Raising a lower bound a few operators at a time: 4 electrons in 6 orbitals of TiH₄

TiH₄, tetrahedral at the metal. Bond lengths in Å: Ti–H2, Ti–H3 1.73. We keep 4 electrons in 6 localized RHF/def2-SVP orbitals, and freeze the other 22. Filled in the mean field: 1 = σ(Ti–H2), 2 = σ(Ti–H3). Empty: 3 = dz²(Ti), 4 = dx²−y²(Ti), 5 = σ*(Ti–H2), 6 = σ*(Ti–H3).

Let a_p and b_p remove an up and a down electron from orbital p, and E_pq = a_p†a_q + b_p†b_q. Then H = Σ h_pq E_pq + ½ Σ (pq|rs) (E_pq E_rs − δ_qr E_ps) is defined by these rounded integrals, with h_pq = h_qp and (pq|rs) = (qp|rs) = (rs|pq). Any others are set to zero. That can drop small repulsion integrals, apart from their mean field, which we add to h. With that and the rounding, this H is only a model of the active space. Energies are in millihartree.
h11 = −1478, h22 = −1478, h33 = −1346, h44 = −1346, h55 = −1131, h66 = −1131, h12 = 1, h15 = −14, h16 = 44, h25 = 44, h26 = −14, h35 = 21, h36 = 21, h56 = 126
(11|11) = 534, (11|22) = 238, (11|33) = 359, (11|44) = 359, (11|55) = 411, (11|66) = 304, (22|22) = 534, (22|33) = 359, (22|44) = 359, (22|55) = 304, (22|66) = 411, (33|33) = 635, (33|44) = 580, (33|55) = 474, (33|66) = 474, (44|44) = 635, (44|55) = 474, (44|66) = 474, (55|55) = 462, (55|66) = 386, (66|66) = 462
(13|13) = 8, (14|14) = 8, (15|15) = 111, (16|16) = 8, (23|23) = 8, (24|24) = 8, (25|25) = 8, (26|26) = 111, (34|34) = 28, (35|35) = 14, (36|36) = 14, (45|45) = 14, (46|46) = 14, (56|56) = 21
(11|12) = −5, (11|15) = −85, (11|16) = −19, (11|25) = −15, (11|26) = 51, (11|36) = −11, (11|56) = −17, (22|12) = −5, (22|15) = 51, (22|16) = −15, (22|25) = −19, (22|26) = −85, (22|35) = −11, (22|56) = −17, (33|12) = −16, (33|13) = 3, (33|15) = 106, (33|16) = −34, (33|23) = 3, (33|25) = −34, (33|26) = 106, (33|56) = −67, (44|12) = −13, (44|13) = −3, (44|15) = 106, (44|16) = −27, (44|23) = −3, (44|25) = −27, (44|26) = 106, (44|56) = −56, (55|12) = −11, (55|15) = 26, (55|16) = −29, (55|23) = −5, (55|25) = −21, (55|26) = 74, (55|36) = −7, (55|56) = −42, (66|12) = −11, (66|13) = −5, (66|15) = 74, (66|16) = −21, (66|25) = −29, (66|26) = 26, (66|35) = −7, (66|56) = −42
(12|15) = −5, (12|16) = 3, (12|25) = 3, (12|26) = −5, (12|56) = 5, (13|26) = −3, (13|35) = 7, (14|34) = −3, (14|45) = 7, (15|16) = −5, (15|23) = −3, (15|25) = −8, (15|26) = 25, (15|56) = −25, (16|25) = 5, (16|26) = −8, (16|56) = 10, (23|36) = 7, (24|34) = −3, (24|46) = 7, (25|26) = −5, (25|56) = 10, (26|56) = −25, (45|46) = −6

E₀ is the lowest energy of this finite-basis H for N↑ = 2 up and N↓ = 2 down electrons. Write u_p = a_p†a_p and d_p = b_p†b_p for the occupations. ⟨H⟩ is linear in the moments, the expectation values of normal-ordered products, which make up the reduced density matrices (RDMs). As H is real, we can take the state to be real, so that a product and its adjoint have the same moment. We also average every state over exchanging up and down, so that ⟨d1⟩ = ⟨u1⟩ and so on. Minimizing ⟨H⟩ over all values of the moments that meet a chosen set of necessary conditions is a semidefinite program, and gives a lower bound (the variational 2-RDM method, or bootstrap).

The N-representability conditions that we impose are:
- Sum rules: ⟨(N↑ − 2)X⟩ = ⟨(N↓ − 2)X⟩ = 0, where X is 1, a_p†a_q or b_p†b_q.
- Box bounds: a product of occupations has a moment between 0 and 1, and any other moment is within ±0.5.
- ⟨A†A⟩ ≥ 0 for each single operator A that is a product of one or two creators or annihilators.
- The square O†O has ⟨O†O⟩ ≥ 0 for every real combination O of the operators in a chosen basis, so that their moment matrix ⟨A†B⟩ is positive semidefinite. It has a block for each way of changing N↑ and N↓, up to exchanging them: a†a (with b†b and 1), a†b, aa, ba, a†a†, a†b†, a and a†. Complete blocks give the P (pair), Q (hole pair) and G (particle–hole) conditions.

This H is small enough to diagonalize, so we do that first. To make a trial state, we take the main kets of the exact lowest state, and optimize and round their amplitudes. This trial state, which we don't normalize, gives an upper bound. In its kets, pq creates the singlet pair a_p†b_q† + a_q†b_p†, and pp creates a_p†b_p†.
ψ = 500|11 22⟩ − 68|11 66⟩ − 68|22 55⟩ + 18|11 26⟩ + 18|15 22⟩ − 12|11 25⟩ − 12|16 22⟩ + 10|11 56⟩ − 10|12 55⟩ − 10|12 66⟩ + 10|22 56⟩ + 9|12 56⟩ + 9|55 66⟩ − 6|15 26⟩ − 4|11 33⟩ − 4|11 55⟩ − 4|22 33⟩ − 4|22 66⟩ − 3|11 44⟩ − 3|22 44⟩ + 2|13 26⟩ + 2|15 23⟩ + 2|16 55⟩ + 2|25 66⟩
Its energy is U ≈ −3925.736, and its correlation energy, counted from its first ket, is 34. The orbitals hold 1.95, 1.95, 0.00, 0.00, 0.05 and 0.05 electrons. By the gap we mean U minus the lower bound, and by a gain or loss a rise or fall of the lower bound. We also solve with complete blocks beforehand, and use that bound and E₀ to judge our progress and decide when to stop.

We start with these operators in the basis:
Complete blocks: a†a, a†b
The bound is then −3932.10.

At each step we look for single operators or small groups that would rule out the current minimizer, and shortlist them, mainly by cheap estimates that use ψ. We try each candidate by solving again, and keep the one that raises the bound most per operator. Those that we show or work through are picked afterwards: the winner, and a sample that favours large gains and violations. Choices are made before rounding, and ties or very near ties are broken arbitrarily. Gains, losses and computed bounds follow from the rounded gaps, so a very small gain or loss shows as zero. Moments, matrix entries, weights and other diagnostics are each rounded from unrounded values, so they can disagree in the last digits, or show as zero when small. Numbers are computed in floating point unless they are called proved. Proved bounds are rounded outwards, and the windows between them come from the printed numbers, as do percentages. By the minimizer we mean the optimal moments, taken near their analytic centre if they aren't unique.

The dual solution is a certificate: it writes ⟨H⟩ as the bound plus nonnegative terms, such as weighted squares. A term's slack is its value in ψ, so the slacks add up to the gap and show where the bound, or ψ, falls short. In a tight certificate, an operator's square can therefore have a large weight only if the operator nearly annihilates ψ. A certificate's split into squares isn't unique, so squares that we quote in different places can come from different splits.

Step 1. The gap is 6.36. We try 12 candidates, and show 10.
(a) The minimizer has ⟨u1d1⟩ = 0.92 (0.97 in ψ). For A = a1†b1† and B = a5†b5†,
⟨A†A⟩ = 1 − 2⟨u1⟩ + ⟨u1d1⟩ = 0.009
⟨A†B⟩ = ⟨a1†b1†b5a5⟩ = −0.138, ⟨B†B⟩ = 1 − 2⟨u5⟩ + ⟨u5d5⟩ = 0.96
So O = A + 0.1B has ⟨O†O⟩ = −0.0090, against 0.0022 in ψ.
Adding a1†b1† and a5†b5† gains 0.70.
(b) The minimizer has ⟨u1d1⟩ = 0.92 (0.97 in ψ) and ⟨u2d2⟩ = 0.92 (0.97 in ψ). For A = a1†b1†, B = a2†b2†, C = a5†b5† and D = a6†b6†,
⟨A†A⟩ = 1 − 2⟨u1⟩ + ⟨u1d1⟩ = 0.009
⟨A†B⟩ = ⟨a1†b1†b2a2⟩ = 0.010, ⟨B†B⟩ = 1 − 2⟨u2⟩ + ⟨u2d2⟩ = 0.009
⟨A†C⟩ = ⟨a1†b1†b5a5⟩ = −0.138, ⟨B†C⟩ = ⟨a2†b2†b5a5⟩ = −0.070, ⟨C†C⟩ = 1 − 2⟨u5⟩ + ⟨u5d5⟩ = 0.96
⟨A†D⟩ = ⟨a1†b1†b6a6⟩ = −0.070, ⟨B†D⟩ = ⟨a2†b2†b6a6⟩ = −0.138, ⟨C†D⟩ = ⟨a5†b5†b6a6⟩ = 0.00, ⟨D†D⟩ = 1 − 2⟨u6⟩ + ⟨u6d6⟩ = 0.96
So O = A + B + 0.2C + 0.2D has ⟨O†O⟩ = −0.052, against 0.010 in ψ.
Adding a1†b1†, a2†b2†, a5†b5† and a6†b6† gains 1.67.
Gains from other candidates: b1a1, b3a3, b4a4 and b5a5 → 1.34; b1a1, b4a4 and b5a5 → 0.68; b2a2 and b3a3 → 0.16; b2a2 and b4a4 → 0.16; b2a2, b4a4 and b6a6 → 0.68; a1†b1†, a5†b5† and a6†b6† → 1.19; a2†b2†, a5†b5† and a6†b6† → 1.19; a2†b2† and a6†b6† → 0.70.
We keep a1†b1†, a2†b2†, a5†b5† and a6†b6†. To see why a1†b1† and a5†b5† go together, note that a1†b1†|22 55⟩ = a5†b5†|11 22⟩. These kets have amplitudes −68 and 500 in ψ, so they cancel in a1†b1† + 0.14 a5†b5†. Its square averages to 0.0011 in ψ, against 0.019 for a1†b1† alone. The new certificate has a5†b5† in the square of a1†b1† + 0.26 a2†b2† + 0.15 a5†b5† + 0.07 a6†b6†, with weight 111, and its cross terms with a5†b5† supply 34 of the coefficient 222 of ⟨a1†b1†b5a5⟩ in ⟨H⟩.

Step 2. The gap is 4.69. We try 28 candidates, and show 7.
(a) The minimizer has ⟨a1†b1†b4a4⟩ = −0.058 (−0.01 in ψ; coefficient 16 in ⟨H⟩), ⟨a4†b4†b5a5⟩ = −0.008 (0.001 in ψ; coefficient 28 in ⟨H⟩), ⟨u1d1⟩ = 0.95, ⟨u4d4⟩ = 0, ⟨u5d5⟩ = 0.022 and ⟨a1†b1†b5a5⟩ = −0.14. For O = b4a4 + 0.8 b5a5 + 0.2 b1a1,
⟨O†O⟩ = ⟨u4d4⟩ + 0.64⟨u5d5⟩ + 0.04⟨u1d1⟩ + 1.6⟨a4†b4†b5a5⟩ + 0.4⟨a1†b1†b4a4⟩ + 0.32⟨a1†b1†b5a5⟩ = 0.000 + 0.014 + 0.038 − 0.013 − 0.023 − 0.045 = −0.029, against 0.0079 in ψ.
Adding b1a1, b4a4 and b5a5 gains 0.61.
(b) The minimizer has ⟨u1d1⟩ = 0.954 (0.973 in ψ) and ⟨a1†b1†b4a4⟩ = −0.06 (−0.01 in ψ; coefficient 16 in ⟨H⟩). For A = a1†b1†, B = a5†b5†, C = a3†b3† and D = a4†b4†,
⟨A†A⟩ = 1 − 2⟨u1⟩ + ⟨u1d1⟩ = 0.0208
⟨A†B⟩ = ⟨a1†b1†b5a5⟩ = −0.137, ⟨B†B⟩ = 1 − 2⟨u5⟩ + ⟨u5d5⟩ = 0.97
⟨A†C⟩ = ⟨a1†b1†b3a3⟩ = −0.059, ⟨B†C⟩ = ⟨a3†b3†b5a5⟩ = −0.01, ⟨C†C⟩ = 1 − 2⟨u3⟩ + ⟨u3d3⟩ = 0.99
⟨A†D⟩ = ⟨a1†b1†b4a4⟩ = −0.058, ⟨B†D⟩ = ⟨a4†b4†b5a5⟩ = −0.01, ⟨C†D⟩ = ⟨a3†b3†b4a4⟩ = 0.00, ⟨D†D⟩ = 1 − 2⟨u4⟩ + ⟨u4d4⟩ = 0.99
So O = A + 0.14B + 0.06C + 0.06D has ⟨O†O⟩ = −0.0058, against 0.0067 in ψ.
Adding a3†b3† and a4†b4† gains 1.31, and separately they gain 0.58 and 0.58.
Gains from other candidates: b1a1 and b3a3 → 0.16; a1†b5† → 0.22; a3†b3† → 0.58; a4†b4† → 0.58; a5†b1† → 0.22.
We keep a3†b3† and a4†b4†.

Step 3. The gap is 3.38. We try 27 candidates, and show 7.
Terms with most slack, taking at most one from each block: the square of a1†b1† + a2†b2† + 0.17 a5†b5† + 0.17 a6†b6† + … with weight 87 has 0.9; the square of a1†a5 + a2†a6 + b1†b5 + 3.19 + … with weight 82 has 0.5.
(a) The minimizer has ⟨a2†b6†b4a4⟩ = −0.0038 (0.000 in ψ; coefficient 28 in ⟨H⟩), ⟨u2d6⟩ = 0.004 and ⟨u4d4⟩ = 0. For O = b4a4 + 0.6 b2a6,
⟨O†O⟩ = ⟨u4d4⟩ + 0.36⟨u2d6⟩ + 1.2⟨a2†b6†b4a4⟩ = 0.0000 + 0.0014 − 0.0046 = −0.0032, against 0.0011 in ψ.
Adding b4a4 and b2a6 gains 0.07.
(b) The minimizer has ⟨a3†b3†b6a6⟩ = −0.006 (0.001 in ψ; coefficient 28 in ⟨H⟩), ⟨a4†b4†b6a6⟩ = −0.006 (0.001 in ψ; coefficient 28 in ⟨H⟩), ⟨a2†b2†b4a4⟩ = −0.031 (−0.006 in ψ; coefficient 16 in ⟨H⟩), ⟨u2d2⟩ = 0.96, ⟨u3d3⟩ = 0, ⟨u6d6⟩ = 0.021, ⟨a2†b2†b3a3⟩ = −0.031, ⟨a2†b2†b6a6⟩ = −0.137 and ⟨a3†b3†b4a4⟩ = −0.001. For O = b6a6 + 0.8 b3a3 + 0.8 b4a4 + 0.2 b2a2,
⟨O†O⟩ = ⟨u6d6⟩ + 0.64⟨u3d3⟩ + 0.64⟨u4d4⟩ + 0.04⟨u2d2⟩ + 1.6⟨a3†b3†b6a6⟩ + 1.6⟨a4†b4†b6a6⟩ + 0.4⟨a2†b2†b6a6⟩ + 1.28⟨a3†b3†b4a4⟩ + 0.32⟨a2†b2†b3a3⟩ + 0.32⟨a2†b2†b4a4⟩ = 0.059 (diagonal) − 0.095 (cross terms) = −0.036, against 0.0041 in ψ.
Adding b2a2, b3a3, b4a4 and b6a6 gains 0.61.
Gains from other candidates: a5a1 and a6a1 → 0.03; b2a2, b3a3 and b6a6 → 0.27; a5†b6† → 0.07; a6†b2† → 0.13; a6†b5† → 0.07.
We keep b2a2, b3a3, b4a4 and b6a6. Note that b6a6|11 66⟩ = b2a2|11 22⟩. These kets have amplitudes −68 and 500 in ψ, so they cancel in b6a6 + 0.14 b2a2. Its square averages to 0.0010 in ψ, against 0.019 for b6a6 alone. The new certificate has b2a2 in the square of b4a4 + 0.97 b3a3 + 0.4 b6a6 + 0.09 b2a2, with weight 55, and its cross terms with b2a2 supply 10 of the coefficient 16 of ⟨a2†b2†b4a4⟩ in ⟨H⟩.

Step 4. The gap is 2.768. We try 31 candidates, and show 9.
(a) The minimizer has ⟨a1†b1†b4a4⟩ = −0.030 (−0.006 in ψ; coefficient 16 in ⟨H⟩), ⟨a1†b1†b3a3⟩ = −0.031 (−0.008 in ψ; coefficient 16 in ⟨H⟩), ⟨u1d1⟩ = 0.97, ⟨u3d3⟩ = 0.0003, ⟨u4d4⟩ = 0.0003 and ⟨a3†b3†b4a4⟩ = 0.0003. For O = b3a3 + b4a4 + 0.06 b1a1,
⟨O†O⟩ = ⟨u3d3⟩ + ⟨u4d4⟩ + 0.0036⟨u1d1⟩ + 2⟨a3†b3†b4a4⟩ + 0.12⟨a1†b1†b3a3⟩ + 0.12⟨a1†b1†b4a4⟩ = 0.0003 + 0.0003 + 0.0035 + 0.0006 − 0.0037 − 0.0036 = −0.0026, against 0.0023 in ψ.
Adding b1a1 gains 0.229.
(b) The minimizer has ⟨a3†b3†b5a5⟩ = −0.005 (0.001 in ψ; coefficient 28 in ⟨H⟩), ⟨u5d5⟩ = 0.020 and ⟨a1†b1†b5a5⟩ = −0.137. For O = b3a3 + 0.9 b5a5 + 0.2 b1a1,
⟨O†O⟩ = ⟨u3d3⟩ + 0.81⟨u5d5⟩ + 0.04⟨u1d1⟩ + 1.8⟨a3†b3†b5a5⟩ + 0.4⟨a1†b1†b3a3⟩ + 0.36⟨a1†b1†b5a5⟩ = 0.0003 + 0.0162 + 0.0388 − 0.0090 − 0.0124 − 0.0493 = −0.0154, against 0.0058 in ψ.
Adding b1a1 and b5a5 gains 0.717, and separately they gain 0.229 and 0.110.
(c) The minimizer has ⟨a2†b6†b3a3⟩ = −0.0030 (−0.0003 in ψ; coefficient 28 in ⟨H⟩) and ⟨u2d6⟩ = 0.0044. For O = b3a3 + 0.5 b2a6,
⟨O†O⟩ = ⟨u3d3⟩ + 0.25⟨u2d6⟩ + ⟨a2†b6†b3a3⟩ = 0.00030 + 0.00110 − 0.00300 = −0.00160, against 0.00076 in ψ.
Adding b2a6 gains 0.060.
Gains from other candidates: a5a1 and a6a1 → 0.031; b5a1 and b5a5 → 0.272; b6a2 → 0.060; b6a5 → 0.039; a2†b6† → 0.087; a6†b5† → 0.060.
We keep b1a1 and b5a5. Note that b5a5|22 55⟩ = b1a1|11 22⟩. These kets have amplitudes −68 and 500 in ψ, so they cancel in b5a5 + 0.14 b1a1. Its square averages to 0.0010 in ψ, against 0.019 for b5a5 alone. The new certificate has b1a1 in the square of b4a4 + 0.87 b3a3 + 0.57 b5a5 + 0.12 b1a1 + …, with weight 50, and its cross terms with b1a1 supply 12 of the coefficient 16 of ⟨a1†b1†b4a4⟩ in ⟨H⟩.

Step 5. The gap is 2.051. We try 31 candidates, and show 10.
Slack in each block or other part of the certificate, leaving out any that rounds to zero: a†a 1.15, a†b 0.48, ba 0.13, a†b† 0.29.
Terms with most slack: the square of a1†a5 + a2†a6 + b1†b5 + 3.11 + … with weight 84 has 0.5; the square of a1†b1† + a2†b2† + 0.16 a5†b5† + 0.16 a6†b6† + … with weight 59 has 0.26.
(a) The minimizer has ⟨a1†b5†b3a3⟩ = −0.0034 (−0.0003 in ψ; coefficient 28 in ⟨H⟩), ⟨a2†b6†b3a3⟩ = −0.0034 (−0.0003 in ψ; coefficient 28 in ⟨H⟩), ⟨u1d5⟩ = 0.004, ⟨u2d6⟩ = 0.004, ⟨u3d3⟩ = 0.0005 and ⟨a1†b5†b6a2⟩ = −0.003. For O = b3a3 + 0.6 b5a1 + 0.6 b6a2,
⟨O†O⟩ = ⟨u3d3⟩ + 0.36⟨u1d5⟩ + 0.36⟨u2d6⟩ + 1.2⟨a1†b5†b3a3⟩ + 1.2⟨a2†b6†b3a3⟩ + 0.72⟨a1†b5†b6a2⟩ = 0.0005 + 0.0014 + 0.0014 − 0.0041 − 0.0041 − 0.0022 = −0.0071, against 0.0012 in ψ.
Adding b5a1 and b6a2 gains 0.226, and separately they gain 0.105 and 0.105.
(b) The minimizer has ⟨a1†b5†b2a6⟩ = 0.000. For O = b3a3 + 0.5 b6a2 + 0.5 b1a5,
⟨O†O⟩ = ⟨u3d3⟩ + 0.25⟨u2d6⟩ + 0.25⟨u1d5⟩ + ⟨a2†b6†b3a3⟩ + ⟨a1†b5†b3a3⟩ + 0.5⟨a1†b5†b2a6⟩ = 0.0005 + 0.0010 + 0.0010 − 0.0034 − 0.0034 + 0.0000 = −0.0043, against 0.0016 in ψ.
Adding b6a2 and b1a5 gains 0.205, and separately they gain 0.105 and 0.105.
Gains from other candidates: a5a3 and a6a3 → 0.045; b5a1 → 0.105; b5a2 → 0.017; b1a5 → 0.105; b2a6 → 0.105; a1†b2† → 0.025; a2†b1† → 0.025; a6†b5† → 0.048.
We keep b5a1 and b6a2. Since b5a1 takes an electron from the nearly empty σ*(Ti–H2), it nearly annihilates ψ, and its square averages to only 0.0036 there. The new certificate has b5a1 in the square of b3a3 + 0.96 b4a4 + 0.71 b5a5 + 0.38 b5a1 + …, with weight 35, and its cross terms with b5a1 supply 27 of the coefficient 28 of ⟨a1†b5†b3a3⟩ in ⟨H⟩.

In tables, O combines the new operators, and perhaps some already in the basis, so that its square has a negative average at the minimizer.

Step 6. The gap is 1.825. We try 30 candidates, and show 6.
add | O | ⟨O†O⟩ | in ψ | gain
b6a5 | b4a4 − 0.9 b3a3 − 0.9 b6a5 | −0.0050 | 0.0018 | 0.082
a1†b5† | a1†b1† − 0.4 a1†b5† − 0.2 a2†b2† + 0.12 a5†b5† | −0.00061 | 0.00088 | 0.096
a1†b6† | a2†b2† + 0.14 a6†b6† + 0.1 a1†b6† + 0.02 a3†b3† + 0.02 a5†b5† + 0.014 a4†b4† | −0.00016 | 0.0013 | 0.022
a5†b1† | a1†b1† − 0.4 a5†b1† − 0.2 a2†b2† + 0.12 a5†b5† | −0.00061 | 0.00088 | 0.096
a5†b2† | a1†b1† + 0.14 a5†b5† + 0.1 a5†b2† + 0.02 a3†b3† + 0.02 a6†b6† + 0.014 a4†b4† | −0.00016 | 0.0013 | 0.022
a6†b2† | a2†b2† − 0.4 a6†b2† − 0.2 a1†b1† + 0.12 a6†b6† | −0.00061 | 0.00088 | 0.096
We keep a1†b5†, which puts a pair into σ(Ti–H2) and σ*(Ti–H2). Since a1†b5† puts an electron into the nearly full σ(Ti–H2), it nearly annihilates ψ, and its square averages to only 0.0038 there. The new certificate has a1†b5† in the square of a1†b1† − 0.34 a1†b5† + 0.13 a5†b5† − 0.04 a2†b2† + …, with weight 153, and its cross terms with a1†b5† supply −103 of the coefficient −340 of ⟨d1a1†a5⟩ in ⟨H⟩.

Step 7. The gap is 1.729. We try 29 candidates, and show 8.
add | O | ⟨O†O⟩ | in ψ | gain
a5a3, a6a3 | a6a3 − 0.9 a5a3 | −0.0029 | 0.00005 | 0.068
b2a1 | b5a5 + 0.8 b6a6 + 0.16 b1a1 + 0.13 b2a2 − 0.04 b2a1 | −0.0010 | 0.0019 | 0.017
b3a2 | b4a4 − 0.7 b3a3 − 0.3 b3a2 | −0.000088 | 0.000010 | 0.003
b6a3 | b6a3 + 0.5 b5a1 + 0.3 b6a2 − 0.02 b1a1 | −0.00021 | 0.00053 | 0.001
b6a5 | b3a3 − b4a4 + 0.9 b6a5 | −0.0049 | 0.0017 | 0.083
b5a6 | b3a3 − b4a4 + 0.9 b5a6 | −0.0049 | 0.0017 | 0.084
a5†b6† | a2†b2† + 0.14 a6†b6† + 0.02 a3†b3† + 0.02 a5†b5† − 0.02 a5†b6† + 0.014 a4†b4† | −0.00020 | 0.00089 | 0.051
a6†b2† | a2†b2† − 0.4 a6†b2† − 0.2 a1†b1† + 0.12 a6†b6† + 0.02 a3†b3† | −0.00071 | 0.0010 | 0.075
We keep b5a6, which takes a pair from σ*(Ti–H2) and σ*(Ti–H3).

Step 8. The gap is 1.645. We try 30 candidates, and show 8.
add | O | ⟨O†O⟩ | in ψ | gain
a5a3, a6a3 | a6a3 − 0.9 a5a3 | −0.0019 | 0.00005 | 0.033
b1a2 | b5a6 − 0.7 b5a1 − 0.7 b6a2 − 0.6 b4a4 + 0.02 b1a2 | −0.00033 | 0.00075 | 0.006
b6a5 | b5a1 + 0.9 b6a2 − 0.7 b6a5 − 0.7 b5a6 | −0.00072 | 0.0013 | 0.017
a1†b2† | a1†b1† − 0.31 a1†b5† + 0.3 a1†b2† + 0.12 a5†b5† + 0.02 a3†b3† + 0.01 a4†b4† | −0.00014 | 0.00047 | 0.035
a1†b6† | a2†b2† + 0.14 a6†b6† + 0.1 a1†b6† + 0.02 a3†b3† + 0.02 a5†b5† + 0.014 a4†b4† | −0.00015 | 0.0013 | 0.037
a2†b1† | a2†b2† + 0.15 a2†b1† + 0.13 a6†b6† + 0.018 a5†b5† + 0.017 a3†b3† + 0.014 a4†b4† | −0.000090 | 0.0010 | 0.029
a2†b6† | a2†b2† − 0.4 a2†b6† − 0.2 a1†b1† + 0.12 a6†b6† | −0.00058 | 0.00088 | 0.079
a6†b2† | a2†b2† − 0.4 a6†b2† − 0.2 a1†b1† + 0.12 a6†b6† | −0.00058 | 0.00088 | 0.082
We keep a6†b2†, which puts a pair into σ(Ti–H3) and σ*(Ti–H3).

Step 9. The gap is 1.563. We try 30 candidates, and show 9.
add | O | ⟨O†O⟩ | in ψ | gain
a5a3, a6a3 | a5a3 − a6a3 | −0.0025 | 0.00006 | 0.040
b2a1 | b5a5 + b6a6 + 0.8 b5a6 + 0.15 b1a1 + 0.15 b2a2 − 0.02 b2a1 | −0.00018 | 0.0014 | 0.007
b3a1 | b3a3 − b4a4 + 0.3 b3a1 + 0.2 b5a6 | −0.00014 | 0.000075 | 0.003
b5a2 | b3a3 + 0.5 b6a2 + 0.2 b5a2 + 0.02 b1a1 | −0.00016 | 0.00066 | 0.010
b5a3 | b4a4 − 0.9 b5a3 − 0.6 b6a2 − 0.4 b5a1 − 0.2 b5a5 + 0.03 b2a2 | −0.00051 | 0.00061 | 0.002
b6a5 | b5a1 + b6a2 + 0.7 b4a4 − 0.7 b6a5 − 0.7 b5a6 | −0.0010 | 0.0013 | 0.021
b3a6 | b4a4 − b5a6 + 0.9 b6a2 − 0.9 b3a6 + 0.8 b5a1 | −0.00046 | 0.0010 | 0.001
a2†b6† | a2†b2† − 0.3 a6†b2† − 0.27 a2†b6† − 0.13 a1†b1† + 0.12 a6†b6† + 0.01 a3†b3† | −0.00010 | 0.00056 | 0.039
a5†b6† | (no short one found with round coefficients and a sizeable violation) | – | – | 0.050
We keep a5†b6†, which puts a pair into σ*(Ti–H2) and σ*(Ti–H3). The new certificate has a5†b6† in the square of a1†b1† + 0.98 a2†b2† − 0.32 a1†b5† − 0.03 a5†b6† + …, with weight 73, and its cross terms with a5†b6† supply −3.7 of the coefficient −20 of ⟨a1†b1†b6a5⟩ in ⟨H⟩.

Step 10. The gap is 1.513. We try 48 candidates, and show 4.
Terms with most slack: the square of a2†a6 + b2†b6 + a1†a5 + 2.8 + … with weight 93 has 0.35; the square of a5†b5 − 0.99 a6†b6 + 0.64 a2†b6 − 0.62 a1†b5 + … with weight 61 has 0.16; the square of a1†b1† + 0.98 a2†b2† − 0.32 a1†b5† − 0.31 a6†b2† + … with weight 73 has 0.14.
Gains from some candidates: a5a3 and a6a3 → 0.051; b6a5 → 0.024; a1†b6†, a5†b1† and a6†b5† → 0.051; a2†b6† → 0.020.
A larger group can help where its members can't. So when progress is slow, we may also add many of a block's operators at once, and repeatedly drop those that the certificate needs least. Of the groups along the way that are small enough for one step (never over 14) and keep over 15% of the gain that the pruning starts with, we take the one that gains most per operator. Blocks that are hardly violated or lack fewer than four operators are left out. A dash means that the operators added gain too little to be worth pruning, or that pruning left no such group.
block | lowest eigenvalue if complete | missing operators | gain from all | group left by pruning | its gain | per operator
aa | −0.0018 | 15 | 0.228 | a2a1, a5a1, a6a1, a5a2, a6a2, a5a3, a6a3 | 0.128 | 0.018
ba | −0.0023 | 27 | 0.245 | b2a1, b1a2, b4a3, b3a4, b1a5, b2a5, b6a5, b1a6, b2a6 | 0.141 | 0.016
a†b† | −0.00057 | 27 | 0.088 | a2†b6†, a5†b1† | 0.038 | 0.019
We keep a5a3 and a6a3.

Step 11. The gap is 1.462. We try 41 candidates, and show 8.
add | O | ⟨O†O⟩ | in ψ | gain
a5a1, a6a2 | a5a1 + a6a2 | −0.0013 | 0.00019 | 0.026
a3a2 | a5a3 + 0.9 a3a2 − 0.9 a6a3 | −0.00056 | 0.00012 | 0.007
a5a2 | a5a3 − 0.8 a6a3 − 0.1 a5a2 | −0.00033 | 0.00020 | 0.014
b2a1 | b5a5 + b6a6 + 0.84 b5a6 + 0.145 b2a2 + 0.14 b1a1 − 0.02 b2a1 | −0.00015 | 0.00088 | 0.005
b5a3, b3a5 | b5a3 + b3a5 − 0.8 b6a6 − 0.13 b2a2 | −0.0028 | 0.00085 | 0.006
b3a5 | b3a5 − 0.8 b6a6 − 0.3 b5a6 − 0.12 b2a2 | −0.00064 | 0.00045 | 0.003
b6a5 | b5a1 + b6a2 + 0.7 b4a4 − 0.7 b6a5 − 0.7 b5a6 | −0.0011 | 0.0013 | 0.019
a1†b6† | (no short one found with round coefficients and a sizeable violation) | – | – | 0.028
We keep a1†b6†, which puts a pair into σ(Ti–H2) and σ*(Ti–H3).

With 21 operators added, the bound is −3927.170 and the gap is 1.434. We stop here, after trying two more steps and undoing them, because they gain little per operator. The first one's best candidate, a5†b2†, would gain only 0.018. Adding many operators at once and pruning them gives no better small group.

Gains from completing one block: aa → 0.177; ba → 0.271; a†a† → 0.000; a†b† → 0.082.
Completing every block, which gives all of P, Q and G, would leave a gap of 0.956. Adding the T1 and T2 conditions as well, ⟨O†O + OO†⟩ ≥ 0 for every cubic O, would leave 0.099.

To see which of the first 10 choices still matter, we take each out of the final basis in turn:
operators | gain when added | loss if removed now
a1†b1†, a2†b2†, a5†b5†, a6†b6† | 1.67 | 1.313
a3†b3†, a4†b4† | 1.31 | 0.162
b2a2, b3a3, b4a4, b6a6 | 0.61 | 1.530
b1a1, b5a5 | 0.717 | 0.727
b5a1, b6a2 | 0.226 | 0.263
a1†b5† | 0.096 | 0.102
b5a6 | 0.084 | 0.051
a6†b2† | 0.082 | 0.091
a5†b6† | 0.050 | 0.044
a5a3, a6a3 | 0.051 | 0.056

Call an orbital full if it holds over 1.5 electrons in ψ, empty if under 0.5, and otherwise half-full. This is what the bound loses when a whole class of operators is taken out of the basis, leaving aside the constant and any linear operators:
takes electrons from | puts them into | operators | loss
full | full | 12 | 57.8
empty | full | 24 | 328
full | empty | 24 | 160.5
empty | empty | 48 | 1101
empty, empty | – | 7 | 1.64
full, full | – | 2 | 0.901
empty, full | – | 2 | 0.263
– | full, full | 2 | 1.313
– | empty, full | 3 | 0.220
– | empty, empty | 5 | 1.311

The sum-of-squares certificate for the conditions that we chose, rounded to rational numbers and verified in exact arithmetic, proves E₀ ≥ −3927.171. These are some of its main squares:
weight | operator | slack
223 | b1†b5 + 0.59 a1†a5 − 0.52 u1 + 1.15 + … | 0.19
220 | b2†b6 + 0.57 a2†a6 − 0.51 u2 + 1.06 + … | 0.17
215 | a1†b5 − 0.28 a5†b5 + 0.27 a1†b1 − 0.2 a1†b6 + … | 0.06
214 | a2†b6 + 0.32 a2†b2 − 0.25 a6†b6 − 0.19 a2†b5 + … | 0.06
149 | a2†a6 − 0.46 d2 − 0.25 d6 + 0.65 + … | 0.06
145 | a1†a5 − 0.46 d1 − 0.27 d5 + 0.65 + … | 0.07
Note that d2|11 22⟩ = |11 22⟩. So this ket of ψ is annihilated by d2 − 1. Its square averages to 0.023 in ψ, against 1.0 for d2 alone.

With the trial state, we have proved −3927.171 ≤ E₀ ≤ −3925.736, a window of 1.435, or 4.2% of ψ's correlation energy. Our earlier diagonalization gave E₀ ≈ −3925.833, so the lower bound is off by 1.338 and the upper by 0.097.